Ground-state bootstrap of a soft mode with two components

On the whole of ℝ², with ħ = 1, H = ½(p_x² + p_y²) + V and
  V = 0.5(x² + y²) + 0.25(x² + y²)² + 0.5x²y² + (x³ − 3xy²) + 0.5xy.
Bound the ground energy E₀ on both sides.

Bounds, including derived ones, are rounded outwards (lower ones down, upper ones up). Widths, growth factors and percentages come from the printed numbers, and keep two significant digits.

Expanded, V = 0.25x⁴ + x²y² + 0.25y⁴ + x³ − 3xy² + 0.5x² + 0.5xy + 0.5y². The partial derivatives of V are
  V_x = x³ + 2xy² + 3x² − 3y² + x + 0.5y
  V_y = 2x²y + y³ − 6xy + 0.5x + y
Stationarity, ⟨[H, O]⟩ = 0, gives
  O = xp_x: ⟨p_x²⟩ = ⟨x⁴⟩ + 2⟨x²y²⟩ + 3⟨x³⟩ − 3⟨xy²⟩ + ⟨x²⟩ + 0.5⟨xy⟩
  O = yp_y: ⟨p_y²⟩ = 2⟨x²y²⟩ + ⟨y⁴⟩ − 6⟨xy²⟩ + 0.5⟨xy⟩ + ⟨y²⟩
  O = p_x: ⟨x³⟩ + 2⟨xy²⟩ + 3⟨x²⟩ − 3⟨y²⟩ + ⟨x⟩ + 0.5⟨y⟩ = 0
  O = p_y: 2⟨x²y⟩ + ⟨y³⟩ − 6⟨xy⟩ + 0.5⟨x⟩ + ⟨y⟩ = 0
So E₀ = ⟨ε⟩, with ε = 0.75x⁴ + 3x²y² + 0.75y⁴ + 2.5x³ − 7.5xy² + x² + xy + y².

Every state has ⟨O†O⟩ ≥ 0, and the ground state also has ⟨O†[H, O]⟩ ≥ 0, as O cannot lower its energy. For O = ∂_x + W, with a polynomial W, these are ⟨P⟩ ≥ 0 and ⟨N⟩ ≥ 0, where
  P = xV_x + W² − W_x, N = ½V_xx − 2WV_x + 0.5|∇W|², and likewise in the other variables.

From below:
  O = ∂_x + 0.9 + 1.2x + 0.2y + 0.3x² − 0.1xy − 0.6y²: P₁ = 1.09x⁴ − 0.06x³y + 1.65x²y² + 0.12xy³ + 0.36y⁴ + 3.72x³ − 0.12x²y − 4.48xy² − 0.24y³ + 2.98x² + 0.8xy − 1.04y² + 1.56x + 0.46y − 0.39
  O = ∂_y + 0.2 + 0.1x + 1.7y − 1.4xy: P₂ = 3.96x²y² + y⁴ − 0.28x²y − 10.76xy² + 0.01x² + 0.28xy + 3.89y² + 1.44x + 0.68y − 1.66
  ε − 0.5P₁ − 0.5P₂ = 0.205x⁴ + 0.03x³y + 0.195x²y² − 0.06xy³ + 0.07y⁴ + 0.64x³ + 0.2x²y + 0.12xy² + 0.12y³ − 0.495x² + 0.46xy − 0.425y² − 1.5x − 0.57y + 1.025
This equals −0.67 + vᵀGv, where the positive pivots of G's Gaussian elimination show that it is a sum of squares:
  v = (y², xy, x², y, x, 1), G = [0.07, −0.03, 0.062, 0.06, 0.087, −0.27; −0.03, 0.071, 0.015, −0.027, 0.015, 0.08; 0.062, 0.015, 0.205, 0.085, 0.32, −0.51; 0.06, −0.027, 0.085, 0.115, 0.15, −0.285; 0.087, 0.015, 0.32, 0.15, 0.525, −0.75; −0.27, 0.08, −0.51, −0.285, −0.75, 1.695], pivots ≈ 0.070, 0.058, 0.12, 0.055, 0.011, 0.036
Hence E₀ ≥ −0.67.

From above:
  O = ∂_x + 2.9x + 0.1y: N₃ = −5.8x⁴ − 0.2x³y − 11.6x²y² − 0.4xy³ − 17.4x³ − 0.6x²y + 17.4xy² + 0.6y³ − 4.3x² − 3.1xy + 0.9y² + 3x + 4.71
  O = ∂_y + 0.1x + 2.6y: N₄ = −0.4x³y − 10.4x²y² − 0.2xy³ − 5.2y⁴ + 1.2x²y + 31.2xy² + 0.9x² − 2.8xy − 3.7y² − 3x + 3.885
  −ε − 0.14N₃ − 0.18N₄ + 0.08V_x + 0.05V_y = 0.062x⁴ + 0.1x³y + 0.496x²y² + 0.092xy³ + 0.186y⁴ + 0.016x³ − 0.032x²y − 0.392xy² − 0.034y³ − 0.32x² − 0.362xy − 0.7y² + 0.225x + 0.09y − 1.3587
This equals −2.3 + vᵀGv:
  v = (y², xy, x², y, x, 1), G = [0.186, 0.046, 0.078, −0.017, −0.065, −0.39; 0.046, 0.34, 0.05, −0.131, 0.002, −0.17; 0.078, 0.05, 0.062, −0.018, 0.008, −0.2; −0.017, −0.131, −0.018, 0.08, −0.011, 0.045; −0.065, 0.002, 0.008, −0.011, 0.08, 0.1125; −0.39, −0.17, −0.2, 0.045, 0.1125, 0.9413], pivots ≈ 0.19, 0.33, 0.026, 0.029, 0.0094, 0.050
Hence E₀ ≤ 2.3.

Give weight 1 to x and y and weight 2 to each momentum. Both conditions, for all O up to a total weight, and stationarity, for products of two such O, form a semidefinite program in the moments. Its least and greatest ⟨H⟩ bound E₀, and its duals are checked exactly. The width between the bounds is relative to the zero-point energy, E₀ − min V ≈ 3.61.

constraints | free moments | lower | upper | width | seconds
⟨V⟩ with position moments only | 14 | −2.8008 | none | — | 0.02
weight 2, without ⟨O†[H, O]⟩ ≥ 0 | 11 | −0.32 | none | — | 0.02
weight 2 (8 operators) | 17 | −0.32 | 2.06 | 0.66 | 0.04
weight 3 (16 operators) | 35 | 0.720 | 1.34 | 0.17 | 0.1
weight 4 (30 operators) | 52 | 0.8087 | 1.05 | 0.067 | 0.5
weight 5 (50 operators) | 85 | 0.810973 | 0.8168 | 0.0016 | 3
weight 6 (80 operators) | 115 | 0.81100524 | 0.811030 | 6.9×10⁻⁶ | 13
weight 7 (120 operators) | 167 | 0.81100582 | 0.81100596 | 3.9×10⁻⁸ | 70

Trial states give E₀ ≤ 0.870 (Hartree product) and E₀ ≤ 0.81100584 (44 oscillator states a variable). The bootstrap's upper bound passes the first at weight 5.

With constraints left out at weight 5, each bound's distance from the opposite end of the best interval, [0.81100582, 0.81100584], grows by the factor in brackets:

restriction | lower | upper
no O above weight 2 mixes variables | 0.794 (×520) | 1.39 (×100)
⟨O†O⟩ only without momenta | 0.8069 (×130) | 0.92 (×19)
⟨O†O⟩ only to weight 4 | 0.81052 (×15) | 0.889 (×13)
no O of weight 5 acts on x | 0.8094 (×49) | 1.03 (×38)
no O of weight 5 acts on y | 0.81035 (×20) | 0.96 (×26)

The same constraints bound other means. The further columns are uncertified.

mean of | certified at weight 5 | a loose optimum at weight 2, without ⟨O†[H, O]⟩ ≥ 0 | Hartree product state
x | [−1.871, −1.842] | −0.76 | −2.11
y | [0.0209, 0.0264] | −0.69 | 0.045
x² | [4.208, 4.269] | 3.51 | 4.84
y² | [0.1507, 0.1587] | 1.46 | 0.10
xy | [−0.0980, −0.0946] | −0.74 | −0.094
x⁴ | [24.99, 25.41] | 19.97 | 29.31
p_x² | [0.634, 0.653] | 0.41 | 0.78

The variance of x is at least 0.707, so the dipole sum rule makes its polarizability at least 4 × 0.707² ≥ 1.999. A Gaussian with variances 0.28 and 0.1, centred at (−2.2, 0.04), gives E₀ ≤ 0.914, above the best upper bound by 2.9% of the zero-point energy. The harmonic approximation min V + ½Σω, with min V ≈ −2.801 and ω ≈ 2.42, 5.52, gives 1.169, which is provably too high.